The one-dimensional exponential model of H₂

Two electrons on a continuous line repel by w(r) = exp(−r/2), in atomic units. Fixed nuclei of charges 1 and 1 at x = −1.5 and 1.5 attract each with v(x) = −exp(−|x + 1.5|/2) − exp(−|x − 1.5|/2). E is the lowest singlet, and E′ the lowest triplet. Nuclear repulsion is not included.

Bounds, including those on v and orbital energies, are rounded outwards (lower ones down, upper ones up). Gaps come from the printed numbers.

Cutting the line at ±11 with Neumann conditions can only lower E, and v ≥ −0.011 outside. With one or two electrons out there, their repulsion dropped and the rest bounded as below, the energy is at least −0.928 − 0.011 = −0.939 or −2 × 0.011 = −0.022. So a lower bound for |x| < 11 holds on the whole line, up to −0.939.

At the nuclei, v(1.5) = −exp(−1.5) − 1 = −1.223. Inside the cuts, orbitals 1 to 7 have energies of at least −0.928, −0.668, −0.299, −0.129, −0.033, 0.011, 0.086. Dropping w gives E ≥ −2 × 0.928 = −1.856.

A preliminary trial state gives E ≤ −1.42. Bazley's inequality w ≥ P[P(w + c)⁻¹P]⁻¹P − c holds for any projection P and shift c > 0. If P keeps the orbital products with energy under the cutoff −1.42 + c, all others stay at or above −1.42, and a finite matrix gives the bound. For the orbitals (1,1) alone, ⟨w⟩ ≈ 0.527 would become 1/1.335 − 0.3 ≈ 0.449 at c = 0.3. The cutoff −1.12 keeps (1,1), (1,2), (1,3) and (2,2), where 1/(w + 0.3) ≈ [[1.335, 0, −0.264, −0.324], [0, 1.218, 0, 0], [−0.264, 0, 1.803, 0.360], [−0.324, 0, 0.360, 1.652]]. From unrounded entries and orbital energies, H becomes [[−1.355, 0, 0.090, 0.137], [0, −1.075, 0, 0], [0.090, 0, −0.937, −0.111], [0.137, 0, −0.111, −0.979]], which gives −1.430. The best trial state's main configurations in the first eight orbitals have these uncertified weights.
orbitals | energy | in that matrix's lowest state | in the best trial state (hard-wall orbitals)
(1,1) | −2 × 0.928 = −1.856 | 0.8287 | 0.8161
(2,2) | −2 × 0.668 = −1.336 | 0.1132 | 0.1187
(1,3) | −0.928 − 0.299 = −1.227 | 0.0581 | 0.0633
(1,5) | −0.928 − 0.033 = −0.961 | left out | 0.0010
(3,3) | −2 × 0.299 = −0.598 | left out | 0.0003
(1,7) | −0.928 + 0.086 = −0.842 | left out | 0.0002
all others | – | under 0.0005 | 0.0004

Rayleigh–Ritz with walls at ±11 gives upper bounds, and gaps are relative to w's effect, 0.428.
c | cutoff | Neumann states | lower | upper | gap | time
0.3 | −1.12 | 4 | −1.4297 | −1.4260 | 0.86% | 50 ms
0.7 | −0.72 | 11 | −1.4285 | −1.4270 | 0.35% | 50 ms
1.5 | 0.08 | 38 | −1.42806 | −1.42760 | 0.11% | 50 ms
3 | 1.58 | 99 | −1.42792 | −1.42776 | 0.037% | 70 ms
10 | 8.58 | 385 | −1.427850 | −1.427835 | 0.0035% | 0.29 s
So −1.427850 ≤ E ≤ −1.427835. Removing one electron leaves H₂⁺ in [−0.92773, −0.92772], costing 0.500105 to 0.500130.

The same method encloses the other state.
state | bound without w (inside the cuts) | main orbitals and weight | lower | upper | minus E
lowest triplet | −1.596 | (1,2), 96% | −1.3529056 | −1.3529030 | [0.0749294, 0.0749470]

Moving the two nuclei gives:
distance | nuclear repulsion | that plus E | E′ − E
2 | w(2) = 0.3679 | [−1.25380, −1.25378] | [0.19129, 0.19133]
2.5 | w(2.5) = 0.2865 | [−1.22964, −1.22962] | [0.12523, 0.12526]
3 | w(3) = 0.2231302 | [−1.204720, −1.204704] | [0.0749294, 0.0749470]
3.5 | w(3.5) = 0.1738 | [−1.18524, −1.18522] | [0.04101, 0.04104]
4.5 | w(4.5) = 0.1054 | [−1.16555, −1.16554] | [0.00979, 0.00981]
The total rises at each step outwards.